Electron capture from hydrogen (n = 2) into Si¹³⁺ (n = 18)

An electron in ℝ³ has H = −½Δ − 14/r_A − 1/r_B in atomic units, with A and B fixed R apart. In ξ = (r_A+r_B)/R and η = (r_B−r_A)/R, the level 19xσ of SiH¹⁴⁺ has axial angular momentum m = 0, no node in ξ and 18 nodes in η, and 20yσ has one more in η (the names are those of the united atom). How close do their energies E come for 60 ≤ R ≤ 80?

Bounds are rounded outwards (lower ones down, upper ones up). Percentages and the tables' bounds on the gap come from the printed numbers.

A's n = 18 parabolic state with n₁ = 0, n₂ = 17 has E ≈ −49/162 − 1/R − 459/(14R²) − 1166/R³, and B's n = 2 state with n₂ = 1 has E ≈ −1/8 − 14/R − 42/R² − 84/R³. To order 1/R these uncertified curves meet at 13/(115/648) = 73.3, and with all their terms at 72.8. Their combinations have 17 + 1 = 18 or 19 nodes in η.

With E = −2p²/R², 2r_Ar_B(H−E) is the sum of X = −∂(ξ²−1)∂ + p²(ξ²−1) − 15Rξ on ξ > 1 and Y = −∂(1−η²)∂ + p²(1−η²) − 13Rη on |η| < 1. Both levels use X's lowest eigenvalue α, with Y's 19th or 20th β. Those never coincide, so 19xσ and 20yσ can't cross. As α + β grows with p and vanishes at a level, the level is above a trial energy exactly when α + β > 0 there. On Laguerre and Legendre series, X and Y are diagonal plus a sum of squares. Dropping the squares beyond a cut gives exact floors under α and β, and zeroing the coefficients beyond it gives ceilings.
At R = 71.52 and p = 29.055, 19xσ has α ≤ −1035.9 and β ≤ 1035.8, so α + β ≤ −0.1, and 20yσ has α ≥ −1035.94 and β ≥ 1036.08, so α + β ≥ 0.14. In Y, 844.2(1−η²) − 929.8η crests at η = −0.55 with the value 1100.2, 64.4 above 19xσ's β ≈ 1035.8, so the electron has to tunnel from B to A.

At 71.52, cuts at N Laguerre and L Legendre terms give:
N | L | 19xσ | 20yσ | apart by at least | time
3 | 36 | [−0.742, −0.317] | [−0.696, −0.294] | overlap | 20 ms
4 | 39 | [−0.577, −0.330] | [−0.500, −0.308] | overlap | 30 ms
4 | 42 | [−0.408, −0.330] | [−0.366, −0.320] | overlap | 30 ms
4 | 46 | [−0.3334, −0.3300] | [−0.3302, −0.3289] | overlap | 30 ms
4 | 50 | [−0.33031, −0.33019] | [−0.33005, −0.32993] | 0.00014 | 30 ms
5 | 54 | [−0.330204, −0.330202] | [−0.329945, −0.329943] | 0.000257 | 30 ms

From 60 to 80 the two trade places. The last column has each one's probability (uncertified) of being on B's side of the crest in Y's potential.
R | 19xσ | 20yσ | gap ≤ | on B
60 | [−0.373, −0.372] | [−0.346, −0.345] | 0.028 | 0.85, 0.08
71.2 | [−0.33108, −0.33107] | [−0.33032, −0.33031] | 0.00077 | 0.96, 0.04
71.4 | [−0.33050, −0.33049] | [−0.33012, −0.33011] | 0.00039 | 0.85, 0.15
71.52 | [−0.3302026, −0.3302025] | [−0.3299435, −0.3299434] | 0.000260 | 0.49, 0.51
71.6 | [−0.33008, −0.33007] | [−0.32977, −0.32976] | 0.00032 | 0.21, 0.79
71.8 | [−0.32987, −0.32986] | [−0.32921, −0.32920] | 0.00067 | 0.03, 0.97
80 | [−0.325, −0.324] | [−0.308, −0.307] | 0.018 | <0.01, >0.99

A table says nothing between its rows, but the product RE falls as R grows, by the virial theorem. So on a stretch [x, y] the gap is at least (y × 20yσ's floor at y − x × 19xσ's ceiling at x)/y. For instance,
on [76.2, 80], (76.2×0.326 − 80×0.308)/80 ≥ 0.00251;
on [74.1, 76.2], (74.1×0.328 − 76.2×0.3169)/76.2 ≥ 0.00206;
on [73, 74.1], (73×0.3289 − 74.1×0.3226)/74.1 ≥ 0.00141;
on [71.549, 71.584], (71.549×0.33014 − 71.584×0.32981)/71.584 ≥ 0.000168;
on [71.518, 71.549], (71.518×0.3302 − 71.549×0.32989)/71.549 ≥ 0.000166;
on [71.485, 71.518], (71.485×0.33027 − 71.518×0.32995)/71.518 ≥ 0.000167;
on [64, 67.9], (64×0.3558 − 67.9×0.3336)/67.9 ≥ 0.00176;
on [60, 64], (60×0.372 − 64×0.339)/64 ≥ 0.00975.
21 stretches prove a gap of at least 0.000150, 37 stretches (1.7 s) prove 0.000240, and 68 stretches (3.0 s) prove 0.000255. So the least gap is in [0.000255, 0.000260], which fixes it to 2.0%; its top end is 0.21% of hydrogen's n = 2 binding energy.

The slopes of the two series differ by 13/R² + 18.4/R³ − 3247/R⁴ = 0.00247 at R = 71.5. With that, Landau–Zener theory (no bound) gives even odds of capture in one passage at the radial speed π(0.000260)²/(2 ln 2 × 0.00247) = 6.2×10⁻⁵.